Two qubits with XX coupling, and two modes with transverse coupling

With Pauli matrices X, Y, Z and untruncated oscillators a and b, in units of a's quantum,
H = 0.5(Z₁ + Z₂) + 0.5X₁X₂ + a†a + b†b + (0.3X₁ + 0.15X₂)(a + a†) + 0.3(X₁ + X₂)(b + b†).
Bound the ground energy E from below, by sums of squares and by constraints on the ground state's moments.

Bounds are rounded outwards (lower ones down, upper ones up). Gaps and percentages come from the printed numbers.

H is real and commutes with Z₁Z₂(−1)^(a†a + b†b). A Ritz state with up to 8 quanta gives E ≤ −1.20004849, which is S ≈ 0.0820 below the uncoupled level at −1.118. Dropping the squares A†A with A = 0.3X₁ + 0.15X₂ + a and A†A with A = 0.3(X₁ + X₂) + b leaves −0.2925 + 0.5(Z₁ + Z₂) + 0.23X₁X₂, so E ≥ −1.3187, a gap of 1.4 S.

Any other squares A†A may be dropped too, if what remains acts on the qubits alone. Letting A combine a, a†, b, b† and qubit operators of the same symmetry gives −1.20066, closing 99% of that gap. No single further pair of terms, a Pauli operator times a lowering and a raising operator, gains much.

Pruned and rounded, such a certificate is H = R + Σ Qᵢⱼvᵢ†vⱼ, with Q positive semidefinite and given by its lower triangle:
v = (X₁, iY₁, X₂, iY₂, iZ₁Y₂, a, a†, b, b†),
Q = [0.404; −0.234, 0.159; 0.29, −0.147, 0.289; −0.226, 0.125, −0.226, 0.193; −0.085, 0.059, −0.047, 0.04, 0.024; 0.224, −0.053, 0.097, −0.049, −0.019, 0.98; 0.076, −0.053, 0.053, −0.049, −0.019, 0, 0.02; 0.212, −0.056, 0.222, −0.07, −0.019, −0.022, 0, 0.97; 0.088, −0.056, 0.078, −0.07, −0.019, 0, 0.022, 0, 0.03].
Expanding reproduces H's terms with oscillators, for example:
X₁a: 0.224 + 0.076 = 0.3
X₂a: 0.097 + 0.053 = 0.15
X₁b: 0.212 + 0.088 = 0.3
X₂b: 0.222 + 0.078 = 0.3
a†a: 0.98 + 0.02 = 1
b†b: 0.97 + 0.03 = 1
iY₁a: 0.053 − 0.053 = 0
iY₂a: 0.049 − 0.049 = 0
iY₁b: 0.056 − 0.056 = 0
iY₂b: 0.07 − 0.07 = 0
What remains is R = −1.119 − 0.048(Z₁ − Z₂) − 0.08(X₁X₂ + Y₁Y₂) − 0.094Z₁Z₂, whose lowest eigenvalue gives E ≥ −1.213. This short version closes 89% of the first gap.

Allowing every A that is linear in the oscillators is the same as minimizing ⟨H⟩ over moments of degree 2 with all ⟨A†A⟩ ≥ 0, and gives −1.2000537. An eigenstate also has ⟨[H, O]⟩ = 0.
A ground state has ⟨O†[H, O]⟩ ≥ 0 as well, since O cannot lower its energy. The cases that limit the fourth moments are
O = a²: ⟨0.6X₁a†²a + 0.3X₂a†²a + 2a†²a²⟩ ≤ 0.
O = ab: ⟨0.3(X₁a†b†a + X₂a†b†a + X₁a†b†b) + 0.15X₂a†b†b + 2a†b†ab⟩ ≤ 0.
O = b²: ⟨0.6(X₁b†²b + X₂b†²b) + 2b†²b²⟩ ≤ 0.

In the table O runs over the products whose commutator fits the degree, and ⟨Oᵢ†[H, Oⱼ]⟩ is a positive matrix.
constraints | moments | lower bound | gap/S | time
degree 2: squares | 65 | −1.2000537 | 6.4e-5 | 20 ms
and [H, O] | 65 | −1.2000517 | 3.9e-5 | 30 ms
and O†[H, O] | 65 | −1.2000517 | 3.9e-5 | 60 ms
degree 4: squares alone | 291 | −1.2000537 | 6.4e-5 | 0.2 s
and O†[H, O] for O = a², ab, b² | 291 | −1.20004883 | 4.1e-6 | 0.2 s
and [H, O] | 291 | −1.20004869 | 2.4e-6 | 0.3 s
and O†[H, O] | 291 | −1.20004852* | 3.7e-7 | 1 s
*Proved, but the solver was too inaccurate to tell whether these constraints give more.
Squares of degree 4 alone gain nothing, as their quartic terms cannot cancel. The solver's residuals are bounded with the ground state's ‖aᵏψ‖ ≤ 0.45ᵏ and ‖bᵏψ‖ ≤ 0.6ᵏ, which follow from taking those powers for O. Maximizing ⟨H⟩ under the last row's constraints gives E ≤ −1.2000484 with no trial state.

With ⟨H⟩ held below the Ritz bound, the sixth row encloses these moments of the equal mixture of ground states:
moment | first row's optimum (uncertified) | proved
⟨Z₁⟩ | −0.880 | [−0.8803, −0.8802]
⟨Z₂⟩ | −0.913 | [−0.9128, −0.9127]
⟨X₁X₂⟩ | −0.313 | [−0.3130, −0.3129]
⟨X₁a⟩ | −0.132 | [−0.1322, −0.1321]
⟨X₂a⟩ | −0.011 | [−0.0111, −0.0110]
⟨X₁b⟩ | −0.097 | [−0.0971, −0.0970]
⟨X₂b⟩ | −0.092 | [−0.0922, −0.0921]
⟨a²⟩ | 0.041 | [0.0413, 0.0414]
⟨a†a⟩ | 0.022 | [0.0215, 0.0216]